Stark shift of cyclopropyl mercaptan at 100 kV/cm

Treat cyclopropyl mercaptan (SMILES SC1CC1), with the dihedral H–C–S–H near 75°, as a rigid rotor with principal axes a, b and c, ignoring nuclear spin and any torsion or inversion (whose tunnelling can average away a component of a real dipole). Its calculated dipole (B3LYP/def2-SVPD) is 1.33 D along the a axis, 0.73 D along the b axis and 0.49 D along the c axis. With no angular momentum about the field, a state is a function of the field's direction n = (x, y, z) in the frame (a, b, c). In GHz, with its rounded rotational constants, a coupling of 0.5034 per D·kV/cm and L = −i n×∇ on the unit sphere,

H = 15.7 L_x² + 3.81 L_y² + 3.51 L_z² − 67x − 36.7y − 24.7z.

Bound its lowest eigenvalue E, and how well 100 kV/cm orients the dipole. All claims are about this model, not about experiment.

Bounds, including derived ones and any figure marked "at least", are rounded outwards (lower ones down, upper ones up), and the field term's minimum is rounded down. Gaps and percentages come from the printed bounds.

The field term alone gives E ≥ −80.2869. To use the kinetic energy, take Barta's bound E ≥ min Hψ/ψ with ψ = exp(k·n). The linear part of this local energy is (7.32k_x − 67)x + (19.21k_y − 36.7)y + (19.51k_z − 24.7)z, and the rest is −15.7(n×k)_x² − 3.81(n×k)_y² − 3.51(n×k)_z². Cancelling the linear part, with k ≈ (9.15, 1.91, 1.27), proves E ≥ −396, worse than before. The better choice k = (2.2, 0.826, 0.555) has

Hψ/ψ ≈ −50.896x − 20.833y − 13.872z − 3.568x² + 12.757xy + 9.304xz − 21.824y² + 14.395yz − 29.152z².

Add 33.59(x² + y² + z² − 1), which is zero, and complete the squares:

30.02(x + 0.2125y + 0.155z − 0.8477)² + 10.41(y + 0.5964z − 0.4812)² + 0.01386(z − 0.3501)² − 57.574.

Done in exact fractions, this gives E ≥ −57.58.

From above, k = (2.66, 1, 0.66) has |⟨n⟩| = coth 2|k| − 1/(2|k|) = 0.828631, with |k| = 2.91740, and energy (0.828631/2.91740)(3.66·2.66² + 9.605·1² + 9.755·0.66² − 67·2.66 − 36.7·1 − 24.7·0.66). Hence E ≤ −54.38.

For a convergent ladder, keep the spherical harmonics up to J, and within the rest replace the field term by its minimum, about −80.2869. That lowers H and leaves only shell J + 1 coupled; higher shells lie above 3.51(J + 2)(J + 3) − 80.2869. At J = 0 the coupled levels solve E = −67²/[3(−72.97 − E)] − 36.7²/[3(−61.08 − E)] − 24.7²/[3(−60.78 − E)], and the bound is the least of all these.

J | lower | Ritz (upper) | gap/|E| | time
0 | −94 | 0 | 172% | 4 ms
1 | −81 | −41 | 73% | 4 ms
2 | −63 | −51 | 22% | 3 ms
3 | −54.97 | −54.19 | 1.4% | 4 ms
4 | −54.519 | −54.481 | 0.070% | 6 ms
5 | −54.5031 | −54.5018 | 0.0024% | 9 ms
6 | −54.502639 | −54.502611 | 5.1×10⁻⁵% | 10 ms
7 | −54.502632 | −54.502631 | 1.8×10⁻⁶% | 10 ms

So the exponentials miss E by 5.6% from below and 0.23% from above, and the ladder passes them at J = 3 and J = 4. Second-order perturbation theory, −(67²/7.32 + 36.7²/19.21 + 24.7²/19.51)/3 = −238, is too low by at least 180. Harmonic libration about the field, with quanta 24.04 and 34.37, gives half their sum less 80.2869, or −51.08, too high by at least 3.4. Taken alone, the dipole along a gives [−46.729, −46.728], the dipole along b gives [−15.596, −15.595] and the dipole along c gives [−8.2221, −8.2220]; their sum is too low by at least 16.

E is concave in the field, and its slope against the relative field is −√(67² + 36.7² + 24.7²)⟨cos⟩, for the angle between dipole and field. At 99 and 101 kV/cm it is at least −53.84597 and −55.16003, against at most −54.50263 midway. So (−53.84597 + 54.50263)/0.01 ≤ √(67² + 36.7² + 24.7²)⟨cos⟩ ≤ (−54.50263 + 55.16003)/0.01, and for cyclopropyl mercaptan ⟨cos⟩ lies in [0.81789, 0.81882]. The last Ritz state has ⟨n⟩ = (0.754, 0.286, 0.19), uncertified, for a dipole along (0.835, 0.457, 0.308). The next eigenvalue of this H, 7.32 above E without a field, lies in [−26.24768, −26.24765] by the last row's matrices, which is 28.2549 to 28.2550 above it.

Gaps and ratios use the printed bounds unless stated. Intermediate decimals and uncertified values are each rounded from full precision. The comparisons with E use the table's best bounds, which are tighter than the worked exponentials'.